Ground-state bootstrap of a circuit of five Josephson junctions on three islands

Superconducting islands 1, 2 and 3 and the ground, 0, are joined by the junctions 1–0 (two pairs at a time), 1–2 (area 0.5, flux phase π), 1–3 (flux phase π), 2–0 and 3–0. A junction of the default area, 1, has capacitance C and Josephson energy 2, in units of e²/2C. A further capacitance 0.5C joins each of 1–2 and 2–3. H = 4nᵀc⁻¹n + V, where c is the capacitance matrix in units of C, nⱼ = −i ∂/∂φⱼ counts Cooper pairs, with no cut-off, and
  V = −2 cos φ₂ − 2 cos φ₃ − 2 cos 2φ₁ + 2 cos(φ₁ − φ₃) + cos(φ₁ − φ₂).
Bound the ground energy E₀ on both sides.

Bounds, including derived ones, are rounded outwards (lower ones down, upper ones up). Gaps and growth factors come from the printed numbers.

Here c = [3, −1, −1; −1, 2.5, −0.5; −1, −0.5, 2.5], so the charging energy is (12n₁² + 12n₁n₂ + 12n₁n₃ + 13n₂² + 10n₂n₃ + 13n₃²)/6. The ground state is invariant under (φ₁, φ₂, φ₃) → (−φ₁, −φ₂, −φ₃). For an angle θ, write i[H, θ] = 2κm with [θ, m] = i, and V′ = i[m, V]. The stationarity of m sin tθ is the recursion 2κt⟨m cos tθ m⟩ = ⟨V′ sin tθ⟩ − ½κt³⟨cos tθ⟩. For instance, at t = 1:
  θ = 2φ₁: κ = 8, m = 0.5n₁ + 0.25n₂ + 0.25n₃, V′ = 0.5 sin φ₂ + 0.5 sin φ₃ + 2 sin 2φ₁ − 0.5 sin(φ₁ − φ₃) − 0.25 sin(φ₁ − φ₂)
    ⟨m cos θ m⟩ = (8 − 32⟨cos 2φ₁⟩ − ⟨cos(φ₁ + φ₂)⟩ − 2⟨cos(φ₁ + φ₃)⟩ − 2⟨cos(2φ₁ + φ₂)⟩ − 2⟨cos(2φ₁ + φ₃)⟩ + 2⟨cos(2φ₁ − φ₃)⟩ + 2⟨cos(2φ₁ − φ₂)⟩ − 8⟨cos 4φ₁⟩ + 2⟨cos(3φ₁ − φ₃)⟩ + ⟨cos(3φ₁ − φ₂)⟩)/128
  θ = φ₁ − φ₃: κ = 13/6, m = (6n₁ + n₂ − 7n₃)/13, V′ = (2 sin φ₂ − 14 sin φ₃ + 24 sin 2φ₁ − 26 sin(φ₁ − φ₃) − 5 sin(φ₁ − φ₂))/13
    ⟨m cos θ m⟩ = (−156 + 84⟨cos φ₁⟩ + 144⟨cos(φ₁ + φ₃)⟩ − 169⟨cos(φ₁ − φ₃)⟩ − 30⟨cos(φ₂ − φ₃)⟩ − 12⟨cos(φ₁ + φ₂ − φ₃)⟩ − 84⟨cos(φ₁ − 2φ₃)⟩ + 12⟨cos(φ₁ − φ₂ − φ₃)⟩ − 144⟨cos(3φ₁ − φ₃)⟩ + 156⟨cos(2φ₁ − 2φ₃)⟩ + 30⟨cos(2φ₁ − φ₂ − φ₃)⟩)/676

For a real periodic F, H is the local energy ε = (H exp F)/exp F plus a positive form in the operators ∂ⱼ − ∂ⱼF. Take
  F = 0.5 cos φ₂ + 0.4 cos φ₃ + 0.2 cos 2φ₁ − 0.5 cos(φ₁ − φ₃) − 0.3 cos(φ₁ − φ₂)
  ∂₁F = −0.4 sin 2φ₁ + 0.5 sin(φ₁ − φ₃) + 0.3 sin(φ₁ − φ₂)
  ∂₂F = −0.5 sin φ₂ − 0.3 sin(φ₁ − φ₂)
  ∂₃F = −0.4 sin φ₃ − 0.5 sin(φ₁ − φ₃)
  ε = (−1167 + 490 cos φ₁ − 1100 cos φ₂ − 1360 cos φ₃ − 480 cos 2φ₁ + 144 cos(φ₁ + φ₂) + 240 cos(φ₁ + φ₃) + 1100 cos(φ₁ − φ₃) + 420 cos(φ₁ − φ₂) + 325 cos 2φ₂ + 200 cos(φ₂ + φ₃) − 350 cos(φ₂ − φ₃) + 208 cos 2φ₃ + 240 cos(2φ₁ + φ₂) + 192 cos(2φ₁ + φ₃) − 192 cos(2φ₁ − φ₃) − 240 cos(2φ₁ − φ₂) − 50 cos(φ₁ + φ₂ − φ₃) − 280 cos(φ₁ − 2φ₃) − 24 cos(φ₁ − φ₂ + φ₃) + 74 cos(φ₁ − φ₂ − φ₃) − 210 cos(φ₁ − 2φ₂) + 192 cos 4φ₁ − 240 cos(3φ₁ − φ₃) − 144 cos(3φ₁ − φ₂) + 325 cos(2φ₁ − 2φ₃) + 150 cos(2φ₁ − φ₂ − φ₃) + 117 cos(2φ₁ − 2φ₂))/1200
A sum of squares proves ε ≥ −4.4, so E₀ ≥ −4.4.

At level L, an operator O combines products of up to L of V's exponentials, and of up to L − 1 with one nⱼ. Every state has ⟨O†O⟩ ≥ 0, and the ground state is stationary and has ⟨O†[H, O]⟩ ≥ 0 too. The least and greatest ⟨H⟩ that they allow bound E₀, by exactly checked semidefinite duals. The gap is from the lower bound to the best trial energy, relative to the energy gained from V, −E₀ ≈ 3.31.

L | operators | lower, from ⟨O†O⟩ alone | lower | upper | gap | seconds
1 | 14 | −4.28 | −3.95 | none | 0.19 | 0.09
2 | 88 | −3.352 | −3.327 | 0.23 | 0.0048 | 32

Trial states give E₀ ≤ −2.75 (a product state) and E₀ ≤ −3.311 (all |nⱼ| ≤ 9). With constraints left out at level 2:

restriction | lower | distance from the best trial energy grows by
no exponential multiplies an nⱼ | −3.403 | ×5.8
no new operator uses 2φ₁ | −3.352 | ×2.6
no new operator uses φ₁ − φ₂ | −3.338 | ×1.7

The constraints bound other means too. The last two columns are uncertified.

mean of | certified at level 2, with ⟨H⟩ ≤ the trial energy | an optimum of ⟨O†O⟩ ≥ 0 at level 1 | product state
cos 2φ₁ | [0.373, 0.393] | 0.49 | 0.40
cos(φ₁ − φ₂) | [−0.673, −0.632] | −0.68 | −0.51
cos(φ₁ − φ₃) | [−0.719, −0.689] | −0.71 | −0.55
cos φ₂ | [0.666, 0.700] | 0.70 | 0.67

O = −0.8 sin φ₂ + 0.6 sin φ₃ + 0.3 sin(φ₁ − φ₃) − sin(φ₁ − φ₂) has zero mean, ⟨O[H, O]⟩ ≤ 3.504 and ⟨O²⟩ ≥ 1.172, so E₁ − E₀ ≤ 2.990 (diagonalization gives 2.499). The harmonic approximation min V + ½Σω, with min V ≈ −9 and ω ≈ 2.96, 3.80, 6.25, gives −2.495, which is provably too high.